Building Bazley's bound for ¹A₁, ³B₂ and ¹B₂ in Li₂He⁶⁺ (isosceles triangle with apex angle 150°, R = 1 bohr)

Two electrons move in the continuum around fixed nuclei: Li(1) and Li(2) are each a distance R from He, at an angle of 150°, where R = 1. In atomic units Ĥ = h₁ + h₂ + 1/r₁₂, with h = −∇²/2 − 3/r_Li(1) − 2/r_He − 3/r_Li(2). Energies omit the nuclear repulsion, 2·6/1 + 9/1.9319 ≈ 16.659. The point group is C2v, with Li(1) at (0, 0.97, −0.06), He at (0, 0, 0.19) and Li(2) at (0, −0.97, −0.06). In each of the sectors ¹A₁ (totally symmetric), ³B₂ (transforming like y) and ¹B₂, the levels are E₀ ≤ E₁ ≤ …, with each multiplet counted once. Which configurations carry the lower bound on E₀?

Bounds are rounded outwards (lower ones down, upper ones up). Gaps and percentages come from the printed numbers.

The states of h below −1.44 are counted by the eigenvalues above 1 of its Birman–Schwinger kernel. Expanding that in 1950 Sturmians, with a bound on the rest, shows that eigenvalue number 32 is at most 0.976, so there are only 31: 13×a₁ + 8×b₂ + 7×b₁ + 3×a₂. Gaussian orbitals |i⟩ approximate those, and 5×a₁ + 2×b₁ + 3×b₂ + a₂ more, marked °, allow for correlation. Bounds on their residuals prove h ≥ Σ eᵢ|i⟩⟨i| − 1.44(1 − P), where P projects on all 42. These are the main ones used below, with their radius about the centre of charge, their mean inverse distance from each kind of centre (which shows where they sit) and their e:

orbital | √⟨r²⟩ | ⟨1/r_Li(1)⟩ | ⟨1/r_He⟩ | e
1a₁ | 0.879 | 1.50 | 1.63 | −8.723
1b₂ | 1.06 | 1.84 | 1.04 | −7.981
2a₁ | 0.978 | 1.38 | 1.92 | −6.013
3a₁ | 1.2 | 0.83 | 1.00 | −4.487
4a₁ | 1.7 | 0.68 | 0.78 | −3.613
3b₂ | 2.0 | 0.70 | 0.62 | −3.171
9a₁ | 3.1 | 0.42 | 0.45 | −2.018
7b₂ | 3.5 | 0.40 | 0.38 | −1.787
15a₁° | 2.0 | 1.19 | 1.22 | −0.924
10b₂° | 2.3 | 0.93 | 0.94 | −0.694

Without repulsion a configuration has its bare energy, the sum of its e. A state with an electron outside P is only known to lie above −8.723 − 1.44 = −10.163, a ceiling on every bound from these orbitals. Bazley's projection restores part of the repulsion: by Cauchy–Schwarz, 1/r₁₂ is at least the operator that is (Q r₁₂ Q)⁻¹ on a set Q of configurations and 0 elsewhere, so that replacement lowers every level. A bound is set either by an eigenvalue of the matrix inside Q or by something left outside. Q starts from the lowest configuration. Each later step adds the lowest one outside if that holds the bound down, and otherwise the one that gains most at that step. The first few give a certificate: with their bare energies D on a diagonal and a rounded matrix M ≥ Q r₁₂ Q, completing squares in D + M⁻¹ − x leaves as many negative ones as there are eigenvalues below x. That is done with the exact M⁻¹ and shown rounded, without terms under 0.0005, and rounding M and x can leave it a little below the table's row for the same configurations. The conclusions use each table's last row, and not these short certificates.

¹A₁ has 18·19/2 (a₁⊗a₁) + 11·12/2 (b₂⊗b₂) + 9·10/2 (b₁⊗b₁) + 4·5/2 (a₂⊗a₂) = 292 configurations. From above, 256 correlated Gaussians give −16.3854, which leaves 1.0606 to recover from bare (1a₁)².

added to Q | its bare energy | bound set by | E₀ ≥ | recovered
(1a₁)² | −8.723 − 8.723 = −17.446 | Q's matrix | −16.551 | 84.4%
(1b₂)² | −7.981 − 7.981 = −15.962 | Q's matrix | −16.503 | 88.9%
1a₁ 4a₁ | −8.723 − 3.613 = −12.336 | Q's matrix | −16.491 | 90.0%
1a₁ 2a₁ | −8.723 − 6.013 = −14.736 | Q's matrix | −16.479 | 91.2%
(2a₁)² | −6.013 − 6.013 = −12.026 | Q's matrix | −16.469 | 92.1%
1a₁ 15a₁° | −8.723 − 0.924 = −9.647 | Q's matrix | −16.464 | 92.6%
1a₁ 9a₁ | −8.723 − 2.018 = −10.741 | Q's matrix | −16.458 | 93.2%
all 292 |  | Q's matrix | −16.428 | 96.0%

For the first three, with x = −16.492:

rows of M | rows of M⁻¹, to four decimals | diagonal of D + M⁻¹ − x
1.118  −0.424  −0.168 | 1.0378  0.3388  0.0989 | 0.0838
−0.424  1.302  −0.011 | 0.3388  0.8787  0.0370 | 1.4087
−0.168  −0.011  1.800 | 0.0989  0.0370  0.5650 | 4.7210

The quadratic form is about 4.721(v₃ + 0.021v₁ + 0.008v₂)² + 1.408(v₂ + 0.240v₁)² + 0.0006v₁². Outside Q nothing is below 1a₁ 2a₁ at −14.736, so E₀ ≥ −16.492, against the table's −16.491.

³B₂ has 18·11 (a₁⊗b₂) + 9·4 (b₁⊗a₂) = 234 configurations. From above, 256 correlated Gaussians give −16.0297, which leaves 0.6743 to recover from bare 1a₁ 1b₂.

added to Q | its bare energy | bound set by | E₀ ≥ | recovered
1a₁ 1b₂ | −8.723 − 7.981 = −16.704 | Q's matrix | −16.100 | 89.6%
1b₂ 2a₁ | −7.981 − 6.013 = −13.994 | Q's matrix | −16.070 | 94.0%
1a₁ 3b₂ | −8.723 − 3.171 = −11.894 | Q's matrix | −16.066 | 94.6%
1b₂ 3a₁ | −7.981 − 4.487 = −12.468 | Q's matrix | −16.064 | 94.9%
1a₁ 10b₂° | −8.723 − 0.694 = −9.417 | Q's matrix | −16.063 | 95.1%
1a₁ 7b₂ | −8.723 − 1.787 = −10.510 | Q's matrix | −16.061 | 95.4%
1b₂ 4a₁ | −7.981 − 3.613 = −11.594 | Q's matrix | −16.060 | 95.5%
all 234 |  | Q's matrix | −16.049 | 97.1%

For the first three, with x = −16.068:

rows of M | rows of M⁻¹, to four decimals | diagonal of D + M⁻¹ − x
1.656  −0.398  −0.163 | 0.6477  0.1652  0.0419 | 0.0117
−0.398  1.532  0.113 | 0.1652  0.6975  −0.0250 | 2.7715
−0.163  0.113  2.073 | 0.0419  −0.0250  0.4871 | 4.6611

The quadratic form is about 4.661(v₃ + 0.009v₁ − 0.005v₂)² + 2.771(v₂ + 0.060v₁)² + 0.0014v₁². Outside Q nothing is below 1b₂ 3a₁ at −12.468, so E₀ ≥ −16.068, against the table's −16.066.

¹B₂ has 18·11 (a₁⊗b₂) + 9·4 (b₁⊗a₂) = 234 configurations. From above, 256 correlated Gaussians give −15.1638, which leaves 1.5402 to recover from bare 1a₁ 1b₂.

added to Q | its bare energy | bound set by | E₀ ≥ | recovered
1a₁ 1b₂ | −8.723 − 7.981 = −16.704 | Q's matrix | −15.464 | 80.5%
1b₂ 2a₁ | −7.981 − 6.013 = −13.994 | Q's matrix | −15.417 | 83.6%
1a₁ 3b₂ | −8.723 − 3.171 = −11.894 | Q's matrix | −15.400 | 84.7%
1b₂ 4a₁ | −7.981 − 3.613 = −11.594 | Q's matrix | −15.384 | 85.7%
1a₁ 10b₂° | −8.723 − 0.694 = −9.417 | Q's matrix | −15.377 | 86.2%
1a₁ 7b₂ | −8.723 − 1.787 = −10.510 | Q's matrix | −15.366 | 86.9%
1b₂ 15a₁° | −7.981 − 0.924 = −8.905 | Q's matrix | −15.358 | 87.4%
all 234 |  | Q's matrix | −15.270 | 93.1%

For the first three, with x = −15.403:

rows of M | rows of M⁻¹, to four decimals | diagonal of D + M⁻¹ − x
0.807  −0.225  −0.176 | 1.3351  0.2709  0.0934 | 0.0341
−0.225  1.054  0.159 | 0.2709  1.0149  −0.0553 | 2.4239
−0.176  0.159  2.055 | 0.0934  −0.0553  0.4989 | 4.0079

The quadratic form is about 4.008(v₃ + 0.023v₁ − 0.014v₂)² + 2.423(v₂ + 0.112v₁)² + 0.0013v₁². Outside Q nothing is below 1b₂ 3a₁ at −12.468, so E₀ ≥ −15.403, against the table's −15.400.

Taking out of the full Q every configuration with an orbital of one symmetry lowers the bounds by:

orbitals | ¹A₁ | ³B₂ | ¹B₂
a₁ | 1.018 (to bare (1a₁)²) | 0.655 (to bare 1a₁ 1b₂) | 1.434 (to bare 1a₁ 1b₂)
b₂ | 0.055 | 0.655 (to bare 1a₁ 1b₂) | 1.434 (to bare 1a₁ 1b₂)
b₁ | 0.005 | 0.001 | 0.012
a₂ | 0.001 | 0.001 | 0.012

The full bounds took 24 s. In the vector that attains each (uncertified), the slack comes from the projected repulsion and from replacing h by e. Those two parts reach from the unrounded bound up to that vector's own true energy, and so need not add up to the gap to the Gaussians' upper bound. That gap is also given relative to the ionization energy (the ion's ground energy, from a separate trial function, less this level's upper bound: −8.717 + 16.385 = 7.668 for ¹A₁, −8.717 + 16.029 = 7.312 for ³B₂, −8.717 + 15.163 = 6.446 for ¹B₂).

sector | leading weights | true − projected repulsion | ⟨h₁ + h₂⟩ − bare | gap
¹A₁ | (1a₁)² 0.925, (1b₂)² 0.068, 1a₁ 2a₁ 0.0041 | 0.9281 − 0.8937 = 0.0344 | 0.0135 | 0.0426 (0.56%)
³B₂ | 1a₁ 1b₂ 0.995, 1b₂ 2a₁ 0.0044, 1a₁ 3b₂ 0.00014 | 0.6441 − 0.6406 = 0.0035 | 0.0159 | 0.0193 (0.26%)
¹B₂ | 1a₁ 1b₂ 0.974, 1b₂ 2a₁ 0.019, 1a₁ 3b₂ 0.0022 | 1.4508 − 1.3454 = 0.1054 | 0.0162 | 0.1062 (1.6%)